A strict-correlation bound on the ground state of two electrons hopping on 6 sites of a triangular lattice

A finite lattice model has two spin-polarized electrons, at most one per site. Along two unit vectors at 60°, the sites are A (1,0), B (0,1), C (1,1), D (2,1), E (0,2), F (1,2):

   A
  B C D
   E F

The screened pair energy 120 exp(−r/2)/r is rounded to w = 73, 29, 22 at squared distances r² = 1, 3, 4. An attraction −w to E (−100 on the site itself) gives the rounded site energies v = A −29, B −73, C −73, D −29, E −100, F −73. With n_i counting the particles on site i, the Hamiltonian is Ĥ = T + Σ v_i n_i + W, where W is the total repulsion and T hops with amplitude −t = −8 along the bonds AB, AC, BC, BE, CD, CE, CF, DF, EF. E₀ is its lowest eigenvalue.

Bounds are rounded outwards (lower ones down, upper ones up). Gaps come from the printed numbers.

The pair energies are
   B  C  D  E  F
A 73 73 29 29 22
B    73 22 73 29
C       73 73 73
D          29 73
E             73

Upper bounds. Without hopping, the best configuration (list of occupied sites) is BF, with repulsion 29 and site energy −146, so E₀ ≤ −117. A trial vector from diagonalizing 15 states gives E₀ ≤ −130.44, with ⟨n⟩ = A 0.06, B 0.80, C 0.07, D 0.06, E 0.21, F 0.80. Gaps are relative to the 13.44 that hopping gains.

Lower bounds. For any potential u, Ĥ = (T + Σ (v_i + u_i) n_i) + (W − Σ u_i n_i). The first part describes free fermions, and is at least the sum of its lowest filled levels, which are rounded down here. The second is classical, and is at least its minimum over the 15 configurations.
1. Take u = 0. The filled levels sum to −108.60 − 79.29 = −187.89. The classical minimum is 22, at AF (tied with BD). So E₀ ≥ −165.89 (gap 264%).
2. Take u = −v, which leaves bare hopping. The filled levels sum to −25.79 − 8.00 = −33.79. The classical minimum is 29 − 146 = −117, at BF. So E₀ ≥ −150.79 (gap 151%).
3. Take the mean field of the trial occupations, Σ_{j≠i} w_ij ⟨n_j⟩, rounded and shifted: u = (40, 0, 92, 40, 76, 0). The filled levels sum to −78.16 − 73.76 = −151.92. The classical minimum is 73 − 168 = −95, at CE. So E₀ ≥ −246.92 (gap 867%).
4. Maximize over u, which is Kohn–Sham theory with the strictly correlated functional, and round: u = (0, 25.5, 44, 0, 51, 25.5). The filled levels sum to −67.26 − 50.48 = −117.74. The classical minimum is 29 − 51 = −22, at AE (tied with BF, CE and DE). So E₀ ≥ −139.74 (gap 69%).

Before u is rounded, mixtures of the free ground states and of the classical minima share one density, A 0.09, B 0.66, C 0.15, D 0.09, E 0.34, F 0.66 (uncertified; rounding makes them total 1.99). The determinant of the filled levels is itself a trial state, with energy at most −127.3. The gap of 9.30 has two sources: the trial vector lies 2.70 above step 4's sum of levels and 6.60 above its classical minimum. Eight of the vector's likeliest configurations are
configuration | repulsion W | Σu | W − Σu above its minimum | probability
BF | 29 | 51 | 0 | 0.640
BE | 73 | 76.5 | 18.5 | 0.087
EF | 73 | 76.5 | 18.5 | 0.087
AF | 22 | 25.5 | 18.5 | 0.037
BD | 22 | 25.5 | 18.5 | 0.037
BC | 73 | 69.5 | 25.5 | 0.034
CF | 73 | 69.5 | 25.5 | 0.034
AE | 29 | 51 | 0 | 0.019

Changing the hopping, with u optimized anew and each gap relative to that hopping's gain:
t | E₀ ≥, with u = 0 | E₀ ≥, best u | E₀ ≤ | gap
2 | −154.1 | −119.83 | −117.91 | 211%
5 | −159.6 | −129.22 | −122.69 | 115%
8 | −165.9 | −139.74 | −130.44 | 69%
15 | −182.9 | −165.05 | −153.64 | 31%
50 | −317.5 | −301.31 | −292.47 | 5.0%
200 | −945.5 | −929.11 | −921.56 | 0.94%